Adding strictly correlated electrons to 6 sites of a simple cubic lattice

A finite lattice model has any number of electrons, at most one per site. The sites are A (2,0,0), B (2,1,0), C (0,0,1), D (1,0,1), E (2,0,1), F (0,1,1). The screened pair energy 100 exp(−r/5)/r is rounded to w = 82, 53, 41, 34, 29, 25 at squared distances r² = 1, 2, 3, 4, 5, 6. For 0 ≤ x ≤ 0.6 the mean occupations are ρ = A x, B 0.1 + x, C 0.7, D 0.4 + x, E 0.6, F 0.6. A plan is a mixture of configurations (lists of occupied sites) with these means, and V(x) is the least mean repulsion of any plan.

The pair energies are
   B  C  D  E  F
A 82 29 53 82 25
B    25 41 53 29
C       82 34 82
D          82 53
E             29

Lower bounds. For a potential u on the sites, let c be the least of repulsion minus summed u over the 64 configurations. Averaging over a plan gives V(x) ≥ c + Σ u_i ρ_i(x), a line of slope u_A + u_B + u_D. Each u below is optimal at the stated x, and a configuration that attains c is in brackets.
1. At x = 0, u = (78, 66, 140, 159, 111, 111) has c = 131 − 348 = −217 (ADF) and Σuρ = 301.4 + 303x, so V ≥ 84.4 + 303x.
2. At x = 0.6, u = (214, 177, 219, 262, 219, 189) has c = 501 − 1061 = −560 (ABCDF) and Σuρ = 520.6 + 653x, so V ≥ −39.4 + 653x.
3. Lines 1 and 2 cross at x ≈ 0.35, where u = (136, 120, 193, 225, 169, 160) has c = 324 − 714 = −390 (ACDF) and Σuρ = 434.5 + 481x, so V ≥ 44.5 + 481x.
4. Lines 1 and 3 cross at x ≈ 0.22, where u = (123, 107, 173, 192, 156, 140) has c = 164 − 488 = −324 (ACD) and Σuρ = 386.2 + 422x, so V ≥ 62.2 + 422x.
5. Lines 2 and 3 cross at x ≈ 0.49, where u = (180, 151, 193, 228, 185, 163) has c = 312 − 752 = −440 (ABCD) and Σuρ = 450.2 + 559x, so V ≥ 10.2 + 559x.
6. Lines 1 and 4 cross at x ≈ 0.19, where u = (94, 78, 144, 163, 127, 111) has c = 164 − 401 = −237 (ACD) and Σuρ = 316.6 + 335x, so V ≥ 79.6 + 335x.
7. Lines 3 and 5 cross at x ≈ 0.44, where u = (152, 123, 193, 228, 185, 163) has c = 324 − 736 = −412 (ACDF) and Σuρ = 447.4 + 503x, so V ≥ 35.4 + 503x.
8. Lines 2 and 5 cross at x ≈ 0.53, where u = (188, 151, 193, 236, 193, 163) has c = 312 − 768 = −456 (ABCD) and Σuρ = 458.2 + 575x, so V ≥ 2.2 + 575x.
9. Lines 3 and 7 cross at x ≈ 0.41, where u = (149, 120, 193, 225, 182, 160) has c = 324 − 727 = −403 (ACDF) and Σuρ = 442.3 + 494x, so V ≥ 39.3 + 494x.

Upper bounds. At both ends, and wherever the highest line changes, a plan attains it:
x = 0: 0.3 CE + 0.3 CEF + 0.3 DF + 0.1 BCD costs 0.3·34 + 0.3·145 + 0.3·53 + 0.1·148 = 84.4.
Lines 1 and 6, x = 4.8/32 = 0.15: 0.3 CEF + 0.25 BCD + 0.15 ADF + 0.15 CE + 0.15 DEF costs 0.3·145 + 0.25·148 + 0.15·131 + 0.15·34 + 0.15·164 = 129.85.
Lines 6 and 4, x = 17.4/87 = 0.2: 0.3 CEF + 0.2 BCD + 0.2 DEF + 0.1 ACD + 0.1 ADF + 0.1 BCE costs 0.3·145 + 0.2·148 + 0.2·164 + 0.1·164 + 0.1·131 + 0.1·112 = 146.6.
Lines 4 and 3, x = 17.7/59 = 0.3: 0.3 ACD + 0.3 BCEF + 0.3 DEF + 0.1 BCD costs 0.3·164 + 0.3·252 + 0.3·164 + 0.1·148 = 188.8.
Lines 3 and 9, x = 5.2/13 = 0.4: 0.3 BCDE + 0.2 ADF + 0.2 BCEF + 0.1 ACD + 0.1 ACDF + 0.1 DEF costs 0.3·317 + 0.2·131 + 0.2·252 + 0.1·164 + 0.1·324 + 0.1·164 = 236.9.
Lines 9 and 7, x = 3.9/9 = 13/30: 0.4 BCDE + 4/15 ADF + 2/15 ACDF + 2/15 BCEF + 1/30 ACEF + 1/30 DEF costs 0.4·317 + (4/15)·131 + (2/15)·324 + (2/15)·252 + (1/30)·281 + (1/30)·164 = 7601/30.
Lines 7 and 5, x = 25.2/56 = 0.45: 0.4 BCDE + 0.25 ADF + 0.15 ACDF + 0.1 BCEF + 0.05 ACEF + 0.05 BDEF costs 0.4·317 + 0.25·131 + 0.15·324 + 0.1·252 + 0.05·281 + 0.05·287 = 261.75.
Lines 5 and 8, x = 8/16 = 0.5: 0.3 BCDE + 0.2 ACDF + 0.2 BDEF + 0.1 ABCD + 0.1 ACEF + 0.1 ADF costs 0.3·317 + 0.2·324 + 0.2·287 + 0.1·312 + 0.1·281 + 0.1·131 = 289.7.
Lines 8 and 2, x = 41.6/78 = 8/15: 7/30 ACDF + 7/30 BCDE + 7/30 BDEF + 1/6 ABCD + 1/15 ACEF + 1/15 ADEF costs (7/30)·324 + (7/30)·317 + (7/30)·287 + (1/6)·312 + (1/15)·281 + (1/15)·324 = 4633/15.
x = 0.6: 0.3 BCDE + 0.2 ABCDF + 0.2 ADEF + 0.1 ABCD + 0.1 ACDF + 0.1 BDEF costs 0.3·317 + 0.2·501 + 0.2·324 + 0.1·312 + 0.1·324 + 0.1·287 = 352.4.
Mixing neighbouring plans attains it in between, so V is exact throughout. Its greatest sag below its end-to-end chord is 29.6, and relative to that the largest gap was 78% with 2 lines, 15% with 3, 13% with 4, 4.0% with 5, 1.9% with 6, 1.5% with 7 and 0.60% with 8.

At a kink two potentials are optimal, so their difference stops a combination of counts n from fluctuating:
x | slope | in every optimal plan
0.15 | 303 → 335 | 4n(AE) + 3n(B) + n(CD) = 5, and also n(ABE) = 1
0.2 | 335 → 422 | n(ABCDEF) = 3
0.3 | 422 → 481 | 33n(D) + 20n(CF) + 13n(ABE) = 66, and also n(CDF) = 2
0.4 | 481 → 494 | n(AE) = 1
13/30 | 494 → 503 | n(ABDEF) = 3
0.45 | 503 → 559 | n(AB) = 1
0.5 | 559 → 575 | n(ADE) = 2
8/15 | 575 → 653 | n(ABCDEF) = 4
For any bias b between 335 and 422, V(x) − bx is least at x = 0.2. Of the slope's overall rise of 350, the kinks where the total number is sharp carry 87 at x = 0.2 (three electrons) and 78 at x = 8/15 (four electrons).